Casimir bounds for V₁₀ as a 10-site fragment of the face-centred cubic lattice

All 10 sites are V⁴⁺ (s = 1/2). H = Σ J Sᵢ·Sⱼ over 12 bonds (model values, cm⁻¹):
J = 100 on 3–6, 4–5, 5–8, 6–7
J = 40 on 1–2, 2–3, 2–4, 3–4, 7–8, 7–9, 8–9, 9–10
Bound E₀, the lowest of its 1024 energies, by splitting H into solvable pieces.

Bounds are rounded outwards (lower ones down, upper ones up). Gaps, the slack and its shares come from the printed numbers.

If H is a sum of pieces, E₀ is at least the sum of their lowest eigenvalues. S(A) sums the spins on the sites A, so S(A)² = Σ s(s+1) + 2Σ Sᵢ·Sⱼ. Two such spins of sizes a and b, coupled to c (written a ⊗ b → c), have S(A)·S(B) = [c(c+1) − a(a+1) − b(b+1)]/2. Images are under the 4 symmetries generated by (3 4)(5 6)(7 8) and (1 10)(2 9)(3 7)(4 8).

Minimizing each bond, E₀ ≥ −8×40×(1/2)×(1/2 + 1) − 4×100×(1/2)×(1/2 + 1) = −540. That would need S₂·S(1,3,4) = −3×0.75 = −2.25, below its minimum −1.25.

A star is a site with some of its neighbours. A linear program shares the couplings among stars:
  40 S₂·S(1,3,4) ≥ −40×(1/2)×(3/2 + 1) = −50; likewise S₉·S(7,8,10)
  20 S₃·S(4,6) ≥ −20×(1/2)×(1 + 1) = −20; likewise S₄·S(3,5), S₇·S(6,8) and S₈·S(5,7)
  80 S₅·S(4,8) ≥ −80×(1/2)×(1 + 1) = −80; likewise S₆·S(3,7)
Pairs in several pieces get their full J: 2×20 = 40 on 3–4; 80 + 20 = 100 on 3–6 (and pairs equivalent by symmetry). So E₀ ≥ −2×50 − 4×20 − 2×80 = −340. No weights do better: ⟨Sᵢ·Sⱼ⟩ = −0.75 on 1–2, 9–10; −0.25 on 2–3, 2–4, 7–9, 8–9; −0.5 on 3–4, 3–6, 4–5, 5–8, 6–7, 7–8 obeys all such inequalities at this energy. But it makes S(2,3,4)² = 2.25 + 2×(−2×0.25 − 0.5) = 0.25, below its minimum 0.75.

Adding triangles:
  20 S(2,3,4)² ≥ 20×(1/2)×(3/2) = 15; likewise S(7,8,9)²
  100 S₅·S(4,8) ≥ −100×(1/2)×(1 + 1) = −100; likewise S₆·S(3,7)
  40 S₁·S₂ ≥ −40×(1/2)×(1/2 + 1) = −30; likewise S₉·S₁₀
Subtract the squares' s(s+1) terms, 120×0.75 = 90. So E₀ ≥ 2×15 − 2×100 − 2×30 − 90 = −320.

S(A)², S(B)² and S(A)·S(B) commute, so mixed pieces are solvable too, bonded or not:
  10 S(3,4)·S(2,5,6) + 12.5 S(3,4)² is least at 1 ⊗ 3/2 → 1/2: 10×(−2.5) + 12.5×2 = 0 [2 images]
  30 S₂·S(1,3,4) + 5 S(1,3,4)² is least at 1/2 ⊗ 3/2 → 1: 30×(−1.25) + 5×3.75 = −18.75 [2 images]
  −10 S₁·S(3,4) + 2.5 S(3,4)² is least at 1/2 ⊗ 1 → 3/2: −10×0.5 + 2.5×2 = 0 [2 images]
  90 S₅·S(4,8) ≥ −90×(1/2)×(1 + 1) = −90; likewise S₆·S(3,7)
  10 S₁·S₂ ≥ −10×(1/2)×(1/2 + 1) = −7.5; likewise S₉·S₁₀
  −10 S₃·S₅ ≥ −10×(1/2)×(1/2) = −2.5; likewise S₄·S₆, S₅·S₇ and S₆·S₈
Pairs in several pieces get their full J: 30 + 10 = 40 on 1–2, 2–3; 10 − 10 = 0 on 1–3, 3–5; 25 + 10 + 5 = 40 on 3–4; 90 + 10 = 100 on 3–6 (and pairs equivalent by symmetry). Subtract the squares' s(s+1) terms, 90×0.75 = 67.5. So E₀ ≥ −2×18.75 − 2×90 − 2×7.5 − 4×2.5 − 67.5 = −310.

Any state's mean energy bounds E₀ from above. A collinear state with 2, 5, 6, 9 down frustrates 3–4, 7–8 and gives −4×25 − 6×10 + 2×10 = −140. In a coupled state Sᵢ acts as gᵢS(A) (projection theorem), with g = 1 at first. Joining A to B adds the energy K times the product S(A)·S(B), where K = Σ J gᵢgⱼ over the bonds between them:
  Align S(3,7) to 1: g = 1/2.
  Align S(4,8) to 1: g = 1/2.
  S₁ with S₂, 1/2 ⊗ 1/2 → 0: product (0 − 0.75 − 0.75)/2 = −0.75, K = 40, energy −30.
  S₉ with S₁₀, 1/2 ⊗ 1/2 → 0: product (0 − 0.75 − 0.75)/2 = −0.75, K = 40, energy −30.
  S(4,8) with S₅, 1 ⊗ 1/2 → 1/2: product (0.75 − 2 − 0.75)/2 = −1, K = 2×100×(1/2) = 100, energy −100; g scales by (2 − 1)/0.75 = 4/3 and −1/3.
  S(4,5,8) with S₆, 1/2 ⊗ 1/2 → 1: product (2 − 0.75 − 0.75)/2 = 0.25, K = 0, energy 0; g scales by 1/2 and 1/2.
  S(3,7) with S(4,5,6,8), 1 ⊗ 1 → 0: product (0 − 2 − 2)/2 = −2, K = 2×40×(1/3)×(1/2) + 2×100×(1/2)×(1/2) = 190/3, energy −380/3.
So E₀ ≤ −2×30 − 100 − 380/3 = −860/3, with S = 0.

method | certified E₀ | relative gap to −292.61
12 bonds | ≥ −540.00 | 85%
+ 26 stars | ≥ −340.00 | 16%
+ 2 triangles | ≥ −320.00 | 9.4%
14 pieces as above | ≥ −310.00 | 5.9%
SDP, ⟨O†O⟩ ≥ 0 for O linear in the spins (16 moments, <0.1 s) | ≥ −450.01 | 54%
SDP, O quadratic (194 moments, 0.2 s) | ≥ −293.27 | 0.23%
collinear | ≤ −140.00 | 52%
coupled | ≤ −286.66 | 2.0%
diagonalization (blocks ≤ 90, <0.1 s) | −292.62 to −292.61 | 0

Uncertified ⟨Sᵢ·Sⱼ⟩, averaged over images, in the ground state (coupled state in brackets): −0.738 (−0.750) on 1–2, −0.049 (0.000) on 2–3, −0.376 (−0.333) on 3–4, −0.489 (−0.500) on 3–6. The last split's slack, −292.61 + 310 = 17.39, divides among its pieces by how far their means in that state (from unrounded correlations) exceed their minima:
piece | mean | minimum | share with images
10 S(3,4)·S(2,5,6) + 12.5 S(3,4)² | 2.12 | 0 | 24%
30 S₂·S(1,3,4) + 5 S(1,3,4)² | −16.73 | −18.75 | 23%
90 S₅·S(4,8) | −88.03 | −90 | 23%
−10 S₃·S₅ | −1.77 | −2.5 | 17%
−10 S₁·S(3,4) + 2.5 S(3,4)² | 1.0 | 0 | 12%
10 S₁·S₂ | −7.38 | −7.5 | 1%

Diagonalization finds S = 0 for the ground state. It puts other total spins, led by 1, above −275.63, so at least 16.98 cm⁻¹ higher.